Choosing moments to bound the energy of a seven-site cluster with 10 bonds in the Hubbard model

The seven sites have one orbital each, and the 10 bonds are 1–2–…–7, 1–6, 2–7, 3–7 and 5–7. The Hamiltonian is H = −t Σ hᵢⱼ + Σ εᵢnᵢ + U Σ nᵢ↑nᵢ↓, where hᵢⱼ = Σσ (c†ᵢσ cⱼσ + h.c.) hops along a bond. Here t = 1 and U = 2, so energies are in units of t. The site energy εᵢ is −3 on site 7, and 0 elsewhere.

E₀ is the lowest energy of this finite lattice model with four electrons. Which of 10 families of constraints raise a lower bound on it most cheaply?

Bounds are rounded outwards (lower ones down, upper ones up). Unless stated otherwise, gaps and percentages come from the printed numbers.

The one-electron levels are −4.372, −1 (three times), 1, 1.372 and 2, so four free electrons leave an open shell, with two in the three orbitals at −1, at a total of −10.74. With the interaction, the best determinant found, with Sᶻ = 1, gives E₀ ≤ −9.69561, and a Lanczos vector of spin 1 over 441 determinants gives E₀ ≤ −9.79013. Their difference, 0.09452, serves as the correlation energy.

A ground state makes the matrix ⟨A†B⟩ positive semidefinite for A, B in any list of operators, and has ⟨A†(Σnᵢ − 4)⟩ = 0, so the least ⟨H⟩ under these conditions is a lower bound. The first list has 1, cᵢσ, nᵢ, nᵢ↑nᵢ↓, cᵢ↑cᵢ↓, the spins Sᵢ and their adjoints. Averaging over spin rotations and the four permutations of the sites that preserve H leaves 58 unknown moments, and the bound is −10.55220. No state has the optimal moments found. They make site 7 empty, single and double with probabilities p₀ = 0.000, p₁ = 1.000 and p₂ = 0.000, for which Cauchy–Schwarz limits √(⟨h₂₇⟩² + ⟨h₃₇⟩² + ⟨h₅₇⟩² + ⟨h₆₇⟩²) to √(8p₁)(√p₀ + √p₂) = 0.00, yet they have √(0.934² + 0.934² + 0.934² + 0.934²) = 1.87.

At site 2 the equations of motion are
  [c₂↑, H] = −c₁↑ − c₃↑ − c₇↑ + 2n₂↓c₂↑,
  [n₂↓c₂↑, H] = 2n₂↓c₂↑ − (n₂↓c₁↑ − S⁻₂c₁↓ + c†₁↓c₂↑c₂↓) − (n₂↓c₃↑ − S⁻₂c₃↓ + c†₃↓c₂↑c₂↓) − (n₂↓c₇↑ − S⁻₂c₇↓ + c†₇↓c₂↑c₂↓).
They suggest some of these 10 candidates, each taken together with adjoints, spin-rotated images and i ↔ j:
- Hubbard operators: nᵢ↓cᵢ↑ on the 7 sites
- bond hops: c†ᵢσ cⱼσ′ on the 10 bonds
- bond pairs: cᵢσ cⱼσ′ on the 10 bonds
- spin-dressed electrons: Sᶻᵢcⱼ↑ + S⁻ᵢcⱼ↓ on the 10 bonds
- charge-dressed electrons: nᵢcⱼ↑ on the 10 bonds
- pair-dressed holes: c†ⱼ↓cᵢ↑cᵢ↓ on the 10 bonds
- spin-3/2 operators: S⁺ᵢcⱼ↓ on the 10 bonds
- electron triples: cᵢ↑cᵢ↓cⱼ↑ on the 10 bonds
- distant pair dressings: c†ₖ↓cᵢ↑cᵢ↓ on the 10 pairs i, k two bonds apart
- two-site density matrices: ρ ⪰ 0 on the 10 bonds

Each round tries every candidate left. The table gives the share of the remaining gap that it closes, and in brackets the moments that it adds. Of those that close at least 2% and a third of the round's largest share, the best per added moment is kept. A row ends when its family is kept. We stop after six rounds. Figures for sets whose bounds aren't printed use unrounded values.

candidate | round 1 | round 2 | round 3 | round 4 | round 5 | round 6
Hubbard operators | 61% (20)
bond hops | 34% (92) | 5% (87) | 6% (87) | 3% (71) | 7% (65) | 16% (37)
bond pairs | 16% (48) | 4% (43) | 0% (43) | <0.1% (36) | 7% (25) | 9% (16)
spin-dressed electrons | 0% (82) | 59% (96) | 48% (96)
charge-dressed electrons | 29% (81) | 27% (95) | 16% (95) | 19% (144) | 28% (204) | 32% (209)
pair-dressed holes | 28% (76) | 8% (96) | 5% (96) | 16% (143) | 30% (189)
spin-3/2 operators | 0% (72) | 0% (66) | 0.1% (66) | 1% (26) | 1% (26) | 0% (26)
electron triples | 0% (74) | 0% (68) | 0% (68) | 0% (61) | 0% (35) | 9% (2)
distant pair dressings | 2% (76) | 12% (96) | 7% (96) | 22% (150)
two-site density matrices | 19% (8) | 22% (0)

round | added | moments | largest block | seconds for the kept set | E₀ ≥ | gap/correlation energy
1 | Hubbard operators | 78 | 6 | 0.05 | −10.08759 | 315%
2 | two-site density matrices | 78 | 6 | 0.09 | −10.02118 | 244%
3 | spin-dressed electrons | 174 | 11 | 0.2 | −9.91004 | 127%
4 | distant pair dressings | 324 | 17 | 0.3 | −9.88394 | 99%
5 | pair-dressed holes | 513 | 22 | 0.5 | −9.85599 | 70%
6 | bond hops | 550 | 22 | 0.6 | −9.84571 | 59%

The spin-dressed electrons work together with the Hubbard operators: they raise the bound by under 0.001 in round 1, but by 0.175 in round 2. Once the Hubbard operators are in, the gain from bond hops falls from 0.262 to 0.015. Leaving one family out of the final set multiplies its gap by 2.5 (Hubbard operators), 1.05 (two-site density matrices), 2.9 (spin-dressed electrons), 1.78 (distant pair dressings), 1.57 (pair-dressed holes) and 1.18 (bond hops).

Here are some uncertified moments of the optima found, beside the symmetry-averaged trial state's. Some spin correlations are left out.

moment | round 1 | round 2 | round 6 | trial state
⟨n₁⟩ | 0.582 | 0.614 | 0.494 | 0.396
⟨n₂⟩ | 0.420 | 0.406 | 0.473 | 0.521
⟨n₇⟩ | 1.157 | 1.149 | 1.120 | 1.123
⟨n₁↑n₁↓⟩ | 0.002 | 0.003 | 0.005 | 0.005
⟨n₂↑n₂↓⟩ | 0.006 | 0.011 | 0.019 | 0.025
⟨n₇↑n₇↓⟩ | 0.228 | 0.228 | 0.262 | 0.274
⟨h₁₂⟩ | 0.734 | 0.760 | 0.626 | 0.530
⟨h₂₃⟩ | 0.407 | 0.349 | 0.552 | 0.721
⟨h₂₇⟩ | 0.844 | 0.847 | 0.894 | 0.907
⟨S₁·S₂⟩ | – | – | −0.022 | 0.009
⟨S₂·S₃⟩ | – | – | −0.025 | −0.016
⟨S₂·S₇⟩ | – | – | −0.110 | −0.110

The mean occupations per one-electron orbital, each rounded on its own, are:

level | round 1 | round 2 | round 6 | trial state
−4.372 | 1.958 | 1.951 | 1.947 | 1.953
−1.000 | 0.680 | 0.682 | 0.681 | 0.678
1.000 | 0.000 | 0.000 | 0.005 | 0.004
1.372 | 0.003 | 0.003 | 0.003 | 0.005
2.000 | 0.000 | 0.00007 | 0.002 | 0.003

With the multipliers checked in interval arithmetic, the families kept give −9.84571 ≤ E₀ ≤ −9.79013. For other values of U, here is the bracket with the first list and Hubbard operators, and the share of it that one more family closes.

U | −8 | −2 | 1 | 4 | 8 | 16
E₀ ≤ | −23.551 | −13.373 | −10.220 | −9.177 | −8.554 | −8.113
E₀ ≥ | −23.870 | −13.708 | −10.376 | −9.678 | −9.218 | −8.861
bond hops | 0% | 7% | 6% | 3% | 2% | 1%
bond pairs | 0% | 0% | 5% | 3% | 1% | 0.4%
spin-dressed electrons | 37% | 43% | 63% | 52% | 46% | 43%
charge-dressed electrons | 69% | 60% | 31% | 21% | 13% | 10%
pair-dressed holes | 21% | 15% | 8% | 7% | 6% | 4%
spin-3/2 operators | 0% | 0% | 0% | 0% | 0% | 0%
electron triples | 0% | 0% | 0% | 0% | 0% | 0%
distant pair dressings | 10% | 13% | 16% | 7% | 5% | 4%
two-site density matrices | 10% | 6% | 25% | 18% | 14% | 9%